Valence bonds for a Heisenberg magnet on a graph of six sites and nine bonds

Site i has spin sᵢ and spin vector Sᵢ (ħ = 1). Enclose the lowest level E₀ of total spin 0, for
  (a) H = 2S₁·S₂ + 2S₁·S₃ + 2S₁·S₄ + S₂·S₄ + 2S₂·S₅ + 2S₃·S₄ + S₃·S₅ + 2S₄·S₆ + S₅·S₆, with all spins 1/2
  (b) H = S₁·S₂ + S₁·S₃ + S₁·S₄ + S₂·S₄ + S₂·S₅ + S₃·S₄ + S₃·S₅ + S₄·S₆ + S₅·S₆, with all spins 1/2
  (c) H = 5S₁·S₂ + 5S₁·S₃ + S₁·S₄ + S₂·S₄ + 2S₂·S₅ + S₃·S₄ + 2S₃·S₅ + 2S₄·S₆ + S₅·S₆, with all spins 1/2
  (d) H = 3S₁·S₂ + 3S₁·S₃ + 2S₁·S₄ + 2S₂·S₄ + 3S₂·S₅ + 2S₃·S₄ + 3S₃·S₅ + 2S₄·S₆ + 2S₅·S₆, with all spins 1/2

Bounds, including those on percentages, are rounded outwards (lower ones down, upper ones up). Percentages come from the rounded numbers as printed.

(a) Let (i j) be the singlet ↑ᵢ↓ⱼ − ↓ᵢ↑ⱼ. A basis is a = (1 2)(3 4)(5 6), b = (1 6)(2 3)(4 5), c = (1 2)(3 6)(4 5), d = (1 4)(2 3)(5 6), e = (1 6)(2 5)(3 4). The operator Tᵢⱼ = ½ − 2Sᵢ·Sⱼ is 1 minus the swap, and crossed bonds reduce by (1 3)(2 4) = (1 2)(3 4) + (1 4)(2 3). It turns a, b, c, d, e into
  T₁₂: 2a, −c, 2c, −a, −a
  T₁₃: a + d, b + c, b + c, a + d, −a − b − c − d
  T₁₄: −d, −d, a + b + c + d + e, 2d, a + b + c + d + e
  T₂₄: a + d, b + e, −a − b − d − e, a + d, b + e
  T₂₅: −e, −e, a + b + c + d + e, a + b + c + d + e, 2e
  T₃₄: 2a, −e, −a, −a, 2e
  T₃₅: a + c, b + e, a + c, −a − b − c − e, b + e
  T₄₆: a + c, b + d, a + c, b + d, −a − b − c − d
  T₅₆: 2a, −d, −a, 2d, −a
Here H = 15/4 + K/2 with K = −2T₁₂ − 2T₁₃ − 2T₁₄ − T₂₄ − 2T₂₅ − 2T₃₄ − T₃₅ − 2T₄₆ − T₅₆, and
  Ka = −16a − 3c − d + 2e
  Kb = −6b + d + 2e
  Kc = −3a − 5b − 13c − 3d − 3e
  Kd = −3b − c − 13d − e
  Ke = 5a + 2c + 2d − 12e

The characteristic polynomial is x⁵ + 60x⁴ + 1402x³ + 15940x² + 88069x + 188784. At x = −18.25 − u, it is −(u⁵ + 31.25u⁴ + 352.625u³ + 1700.90…u² + 2959.26…u + 8.89…), which has no zero for u ≥ 0, and at x = −18.24 it has the other sign, about 20.52. So the lowest root lies between −18.25 and −18.24. Hence −5.375 ≤ E₀ ≤ −5.37. The best single pairing, (1 3)(2 5)(4 6), has −9/2, so resonance supplies between 16% and 17% of E₀.

(b) Here H = 9/4 + K/2 with K = −T₁₂ − T₁₃ − T₁₄ − T₂₄ − T₂₅ − T₃₄ − T₃₅ − T₄₆ − T₅₆, and
  Ka = −10a − 2c − d + e
  Kb = −4b + d
  Kc = −a − 2b − 7c − d − e
  Kd = −b − 8d
  Ke = 3a − b + c + d − 7e

The characteristic polynomial is x⁵ + 36x⁴ + 506x³ + 3472x² + 11625x + 15180 = (x² + 12x + 33)(x³ + 24x² + 185x + 460). At x = −10.9 − u, x³ + 24x² + 185x + 460 is −(u³ + 8.7u² + 18.23u + 0.089), and at x = −10.89 it is about 0.092. The factor x² + 12x + 33 first vanishes at −6 − √3 ≈ −7.73. So the lowest root lies between −10.9 and −10.89. Hence −3.2 ≤ E₀ ≤ −3.195. The best single pairing, (1 3)(2 5)(4 6), has −9/4, so resonance supplies between 29% and 30% of E₀.

(c) Here H = 5 + K/2 with K = −5T₁₂ − 5T₁₃ − T₁₄ − T₂₄ − 2T₂₅ − T₃₄ − 2T₃₅ − 2T₄₆ − T₅₆, and
  Ka = −24a − 4c − 5d + 2e
  Kb = −10b
  Kc = −4a − 7b − 22c − 2d − 2e
  Kd = −2b − 14d
  Ke = 12a + 3b + 6c + 6d − 10e

The characteristic polynomial is x⁵ + 80x⁴ + 2444x³ + 35712x² + 250368x + 676480 = (x + 10)(x + 14)(x³ + 56x² + 960x + 4832). At x = −27.4 − u, x³ + 56x² + 960x + 4832 is −(u³ + 26.2u² + 143.48u + 0.264), and at x = −27.39 it is about 1.17. The factor x + 14 vanishes at −14 and x + 10 vanishes at −10. So the lowest root lies between −27.4 and −27.39. Hence −8.7 ≤ E₀ ≤ −8.695. The best single pairing, (1 3)(2 5)(4 6), has −27/4, so resonance supplies between 22% and 23% of E₀.

(d) Here H = 11/2 + K/2 with K = −3T₁₂ − 3T₁₃ − 2T₁₄ − 2T₂₄ − 3T₂₅ − 2T₃₄ − 3T₃₅ − 2T₄₆ − 2T₅₆, and
  Ka = −24a − 5c − 3d + 3e
  Kb = −10b + 2d
  Kc = −4a − 6b − 19c − 3d − 3e
  Kd = −2b − 18d
  Ke = 8a − 2b + 3c + 3d − 17e

The characteristic polynomial is x⁵ + 88x⁴ + 3016x³ + 50384x² + 410432x + 1304192 = (x² + 28x + 184)(x³ + 60x² + 1152x + 7088). At x = −27.39 − u, x³ + 60x² + 1152x + 7088 is −(u³ + 22.17u² + 115.8363u + 0.863…), and at x = −27.38 it is about 0.29. The factor x² + 28x + 184 first vanishes at −14 − 2√3 ≈ −17.46. So the lowest root lies between −27.39 and −27.38. Hence −8.195 ≤ E₀ ≤ −8.19. The best single pairing, (1 3)(2 5)(4 6), has −6, so resonance supplies between 26% and 27% of E₀.